Two-orbital bosons with pair exchange on the square tube at filling 1

Each site of the infinite square tube (four legs, joined by a ring of rungs at every step) holds any number of bosons a and b, with n = n_a + n_b. A site has 2 leg bonds and 2 rung bonds.
H = −Σ_leg K_ij − Σ_rung K_ij + Σ u_i, with K_ij = a_i†a_j + b_i†b_j + h.c. and u = (9/4)n(n − 1) − ¾(a†² + b†²)(a² + b²).
Bound e, the lowest energy per site at mean density ⟨n⟩ = 1.

Bounds and percentage ranges are rounded outwards (lower ends down, upper ends up). Gaps and other percentages come from the printed numbers.

Anderson's bound writes H as a sum of overlapping cluster Hamiltonians h, each at least its lowest level. A chemical potential handles the density: replacing u by v = u + 1.4n shifts e by 1.4. Each h conserves N = Σ n, so small N can be diagonalized (levels at or near the minimum are rounded down, to certified floors). For the tail of large N, h is bounded by a sum of one-site floors, since ±K_ij ≤ n_i + n_j, and (a†² + b†²)(a² + b²) ≤ n² gives u ≥ −(9/4)n + (3/2)n².
A leg bond has h = −K₁₂ + ¼(v₁ + v₂). On |b, b⟩, |a, b⟩, |a, a⟩, |b², 0⟩, |ab, 0⟩, |a², 0⟩ (symmetrized) it is [0.7, 0, 0, −2, 0, 0; 0, 0.7, 0, 0, −2, 0; 0, 0, 0.7, 0, 0, −2; −2, 0, 0, 1.45, 0, −3/8; 0, −2, 0, 0, 1.825, 0; 0, 0, −2, −3/8, 0, 1.45]. For N = 0…5 the lowest levels are 0, −0.65, −1.1213, −1.101, −0.895, −0.149. For whole n the floor is 0.375n² − 1.2125n ≥ 0.7n − 2.3625 on each end, so h ≥ 0.7N − 4.725, which is at least −0.525 from N = 6 on.
A rung bond has the same h as a leg bond.
So e ≥ −1.4 − 1.1213 − 1.1213 ≥ −3.643.

Trial states bound e from above. The best Gutzwiller product of one-site states that was found has probabilities P(0), P(1), … ≈ 0.287, 0.467, 0.207, 0.036, 0.003, <0.001, … with a condensate amplitude of 0.97. From its unrounded amplitudes, on-site energy 0.865 and hopping −3.752 give e ≤ −2.887. Products of clusters of 2 sites, holding 1/2 of the rung bonds, give −2.898. Matrix-product states of bond dimension 2, 4 and 8 give −2.922, −2.942 and −2.956.

In the table, a cluster's bonds first have equal weights within a class, each with its share of its ends. Then each u, n and bond gets its own weight. The chemical potential is optimized for every entry. Sectors up to the listed N are certified one by one, on symmetric states, which hold the lowest level by Perron–Frobenius. Gaps from the reweighted bounds to −2.956 are relative to T = 3.76, the size of the hopping energy in the matrix-product state.
clusters | sites | N ≤ | states in the largest sector | e ≥ (equal) | e ≥ (reweighted) | gap | seconds
bonds | 2, 2 | 18 | 670 | −3.643 | −3.643 | 18% | 0.8
pairs of adjacent bonds of one class | 3, 3 | 10 | 1547 | −3.305 | −3.303 | 9.2% | 0.8
4-rings | 4, 4 | 12 | 12660 | −3.267 | −3.245 | 7.7% | 3

Once averaged over the lattice's symmetries, a state has the same ⟨n⟩, ⟨u⟩ and ⟨K⟩ throughout each class, and reweighting exploits that. The optimum of the equally weighted 4-rings has these uncertified averages:
part | averages | its best share of the class's u or K
α: 4 sites of degree 2 | ⟨n⟩ = 1.00, ⟨u⟩ = 0.574 | 1.00
2 leg bonds α–α | ⟨K⟩ = 1.97 | 1.00
2 rung bonds α–α | ⟨K⟩ = 1.80 | 1.00
β: 4 sites of degree 2 | ⟨n⟩ = 1.00, ⟨u⟩ = 0.618 | <0.01
4 rung bonds β–β | ⟨K⟩ = 1.93 | <0.01
After reweighting, and leaving out any cluster whose bonds get almost no weight, ⟨u⟩ = 0.618 on sites, ⟨K⟩ = 1.93 on leg bonds and ⟨K⟩ = 1.93 on rung bonds. Leaving the weights of n, of u or of the bonds unoptimized gives −3.253, −3.257 or −3.266. With all weights free, also making equivalent sites agree on every P(n) up to n = 4 adds nothing visible. Thus −3.245 ≤ e ≤ −2.956, and the Gutzwiller bound is too high by 1.8% to 9.6% of T.

With the hopping scaled by s, using reweighted pairs of adjacent bonds of one class:
s | e ≥ | Gutzwiller e ≤
1/4 | −0.520 | −0.307
1/2 | −1.397 | −1.082
3/4 | −2.338 | −1.962
5/4 | −4.279 | −3.834
3/2 | −5.263 | −4.795
2 | −7.241 | −6.740
As e is concave in s, the true hopping energy at s = 1 is at least (−7.241 + 2.956)/1 = −4.285 and at most (−2.956 + 0.52)/0.75 = −3.248.